Local-energy lower bounds in the singlet M = 0⁻ sector of charges −1, −1, +5/4 with masses 1, 1, 0.5 in a plane

Particles 1, 2 and 3 have charges −1, −1, +5/4 and masses 1, 1, 0.5, and move in a continuous plane, with 1/r potentials. The first two are identical, with spin ½. With ħ = 1,
H = p₁²/2 + p₂²/2 + p₃² − 1.25/r₁ − 1.25/r₂ + 1/r₁₂,
where r₁ and r₂ are measured from particle 3 and p₃ = −p₁ − p₂.
The singlet M = 0⁻ sector has angular momentum 0, odd parity under reflection and symmetry in the positions of 1 and 2. It has no s orbitals, so its continuum starts at E∞ = −0.11574074…, the 2p energy of the pair (1, 3), whose reduced mass is 1/3. Bound the bottom E₁ of its spectrum from below without knowing any higher level, with gaps relative to the binding energy B = E∞ − E₁.

Bounds and the final range are rounded outwards (lower ends down, upper ends up). Gaps come from the printed numbers.

Barta's inequality. Every function of the sector is A times a function of r₁, r₂, r₁₂, with A = x₁y₂ − y₁x₂. Exchange symmetry forces a node on r₁ = r₂. Take φ = N exp(−S) with N = A(r₂² − r₁²), which needn't be normalizable. Writing ψ = φf gives ⟨H⟩ = ∫ |φ|² Σᵢ|∇ᵢf|²/(2mᵢ) + ⟨Hφ/φ⟩, so E₁ is at least the infimum of the local energy Hφ/φ = V + Σᵢ(ΔᵢS − |∇ᵢS|² + 2∇ᵢS·∇ᵢN/N)/(2mᵢ), as the kinetic energy annihilates N. The poles of the potential V cancel if S's slope in each distance is exactly that pair's reduced mass times its attraction, divided by ½ (in a plane) plus the order of N's zero where that pair meets, here (1/3) × 1.25/1.5 and −0.5 × 1/2.5. That gives S₀ = (5/18)r₁ + (5/18)r₂ − 0.2r₁₂ and, with θᵢ the angle at particle i,
Hφ/φ = −733/2700 + (1/18) cos θ₁ + (1/18) cos θ₂ − (25/162) cos θ₃ + (5/3 + (10/9) cos θ₃)/(r₁ + r₂),
whose last term is positive and vanishes far out. The rest is least on a straight line, since a stationary triangle would need all three cosines' coefficients to share a strict sign. With particle 1, 2 or 3 in the middle it is −3449/8100, −3449/8100 or −49/8100, so E₁ ≥ −3449/8100. Dropping the repulsion and p₃² gives −17/36, which is worse. From above, 142 Hylleraas terms give E₁ ≤ −0.1200195, which sets the scale B ≈ 0.004279.

Cubic corrections. Take S = S₀ + P/(ℓ² + r₁² + r₂²) with ℓ = 20, where the cubic P leaves those slopes unchanged wherever two particles meet. Hφ/φ is concave in P, so the best P solves a convex problem. Its terms were dropped one at a time, always the one least missed on a sample of triangles. The table admits them in the reverse order, and gives the best bound so far:
term added | E₁ ≥ | gap/B
(r₁³ + r₂³) | −0.294 | 41
(r₁ + r₂)(r₁r₂ − r₁₂²) | −0.2138 | 22
[r₁r₂(r₁ + r₂ − r₁₂) + r₁₂(r₁² + r₂²)/2] | −0.2021 | 19
r₁₂³ | −0.174 | 13
r₁₂² | −0.1635 | 10
(r₁² + r₂²) | −0.163 | 10
With all the terms, ℓ = 8 gives −0.1841, ℓ = 40 gives −0.1773 and ℓ = 100 gives −0.2103.

Certificates. Clearing denominators turns Hφ/φ − E into a polynomial of degree 12, and its Bernstein coefficients are checked to be nonnegative on boxes of size and shape that cover all triangles, however large. With P's coefficients rounded, which can cost a little,
P = −0.29(r₁³ + r₂³) proves E₁ ≥ −0.295;
P = −0.17(r₁³ + r₂³) − 0.1(r₁ + r₂)(r₁r₂ − r₁₂²) proves E₁ ≥ −0.214;
P = 1.03r₁₂² − 0.23(r₁³ + r₂³) − 0.109r₁₂³ − 0.203(r₁ + r₂)(r₁r₂ − r₁₂²) + 0.192[r₁r₂(r₁ + r₂ − r₁₂) + r₁₂(r₁² + r₂²)/2] proves E₁ ≥ −0.1638. On a few triangles, the local energy of S₀ compares as follows with that for the last P, whose three parts use the unrounded slopes:
r₁, r₂, r₁₂ | Hφ/φ for S₀ | S's three slopes | V | terms linear in S | quadratic term | Hφ/φ
7, 14, 14 | −0.155 | 0.249, 0.150, −0.0623 | −0.1964 | 0.1856 | −0.1371 | −0.1479
7, 14, 21 | 0.020 | 0.290, 0.200, −0.0716 | −0.220 | 0.167 | −0.040 | −0.093
7, 35, 28 | −0.360 | 0.266, 0.0254, 0.0115 | −0.179 | 0.195 | −0.118 | −0.102
7, 35, 42 | 0.007 | 0.316, 0.0709, −0.0201 | −0.19048 | 0.17473 | −0.10506 | −0.12081
14, 21, 28 | −0.106 | 0.221, 0.117, −0.00338 | −0.113 | 0.034 | −0.080 | −0.159
28, 35, 7 | −0.382 | 0.183, 0.102, −0.124 | 0.063 | −0.030 | −0.129 | −0.096

What holds the cubic bound down at ℓ = 20. The dual optimum (uncertified) is a distribution over the triangles where Hφ/φ is least, here with r₁ ≤ r₂. Each row merges nearby triangles and shows the heaviest:
weight | r₁, r₂, r₁₂
29% | 16.4, 16.4, 28.0
21% | ≈ 0, 18.9, 18.9 (flat)
20% | 15.8, 35.2, 46.8
15% | infinitely large, as 1.00 : 1.00 : ≈ 0 (flat)
8% | 8.11, 8.11, ≈ 0 (flat)
7% | infinitely large, as ≈ 0 : 1.00 : 1.00 (flat)
< 1% | all others

Higher degrees. Take S = S₀ + P/(ℓ² + r₁² + r₂²)ⁿ, with P of degree 2n + 1 and ℓ from a coarse scan:
n | coefficients | ℓ | E₁ ≥ | gap/B | seconds
1 | 6 | 20 | −0.163 | 10 | 0.2
2 | 23 | 40 | −0.12245 | 0.57 | 2
3 | 55 | 30 | −0.120197 | 0.041 | 10
4 | 106 | 20 | −0.1200658 | 0.011 | 60
So −0.1200658 ≤ E₁ ≤ −0.1200195. The binding energy lies between 0.0042787 and 0.0043251.